Slowest relaxation of a stirred mixture of 4 species

N particles react by
2A ⇌ 2C, k = 9 forward, 4 back
A + B ⇌ A + C, k = 1 forward, 1 back
A + B ⇌ B + C, k = 3 forward, 2 back
A + B ⇌ B + D, k = 3 forward, 2 back
A + C ⇌ A + D, k = 1 forward, 1 back
A + D ⇌ 2D, k = 3 forward, 2 back
at rates k·nn′/N, or k·n(n − 1)/N for like reactants. Bound the master equation's least nonzero decay rate Δ, over all compositions, as N → ∞.

All bounds are rounded outwards (lower ones down, upper ones up). The percentage width comes from the printed bounds.

Write dp/dt = −Hp/N. Detailed balance holds at A:B:C:D = 2:3:3:3, so H is similar to a sum of positive terms hᵢⱼ, one for each pair of particles. Two particles: H = [[18,−8], [−18,8]] on AA,CC; H = [[7,−1,0,−2,−2,0], [−1,2,−1,0,0,0], [0,−1,4,0,0,−4], [−3,0,0,2,0,0], [−3,0,0,0,2,0], [0,0,−3,0,0,4]] on AB,AC,AD,BC,BD,DD; and H = 0 on any other pair. So a pair term has norm 26.

Upper bounds. The fractions obey a′ = −18a² − 6ab − 3ad + 2bc + 2bd + 8c² + 2d², b′ = −ab + ac, c′ = 18a² + 4ab − 2ac + ad − 2bc − 8c², d′ = 3ab + ac + 2ad − 2bd − 2d². Near an equilibrium, linear observables are eigenfunctions up to an error of order 1/√N, so each nonzero eigenvalue x of the linearized dynamics is at least Δ. Among the species present, its matrix is minus the Jacobian. For absent species it is instead minus the rate matrix of one such particle in that background, which counts as lost when a reaction leaves two of them. For example, by composition A:B:C:D,
0:1:0:0 has [[7,0,−2,−2], [0,0,0,0], [−3,0,2,0], [−3,0,0,2]], x(x − 2)(x² − 9x + 2) = 0, so Δ ≤ (9 − √73)/2 ≤ 0.2280.
2:3:3:3 has [[99,0,−54,−12], [0,2,−2,0], [−81,−2,58,−2], [−18,0,−2,14]]/11, x(121x³ − 1903x² + 3684x − 780) = 0, so Δ ≤ 0.2414.

Lower bounds. H² sums products of pair terms that coincide (≥ 0), share one particle (T) or are disjoint (R ≥ 0). If T + tR ≥ κH for n particles and some fixed t, averaging over the n-subsets of N particles gives T + tR(n − 3)/(N − 3) ≥ κH(N − 2)/(n − 2). For large N the left side is at most H², so Δ ≥ κ/(n − 2).

Lower bounds on Δ as n grows. Knabe's version uses only the n-particle gap ε and the pair term's norm, and the other columns are κ/(n − 2):
n | largest matrix | gap ε of H ≥ | Knabe (ε − 26)/(n − 2) | t = 0 | t = 1 | t = 100 | seconds
3 | 19 | 0.3994 | none | fails (≈ −11) | fails (≈ −11) | fails (≈ −11) | 0.01
4 | 34 | 0.5526 | none | fails (≈ −4.7) | fails (≈ −2.7) | fails (≈ −0.48) | 0.01
5 | 55 | 0.6932 | none | fails (≈ −2.0) | fails (≈ −0.47) | 0.0110 | 0.02
7 | 119 | 1.041 | none | fails (≈ −0.30) | fails (≈ −0.21) | 0.151 | 0.05
10 | 285 | 1.715 | none | fails (≈ −0.15) | fails (≈ −0.051) | 0.201 | 0.3

So 0.201 ≤ Δ ≤ 0.2280, a width of 12% of the upper bound. A worst state (uncertified) at n = 10, t = 100 has mean composition 16:37:23:24%, against 0:100:0:0% for the best equilibrium above.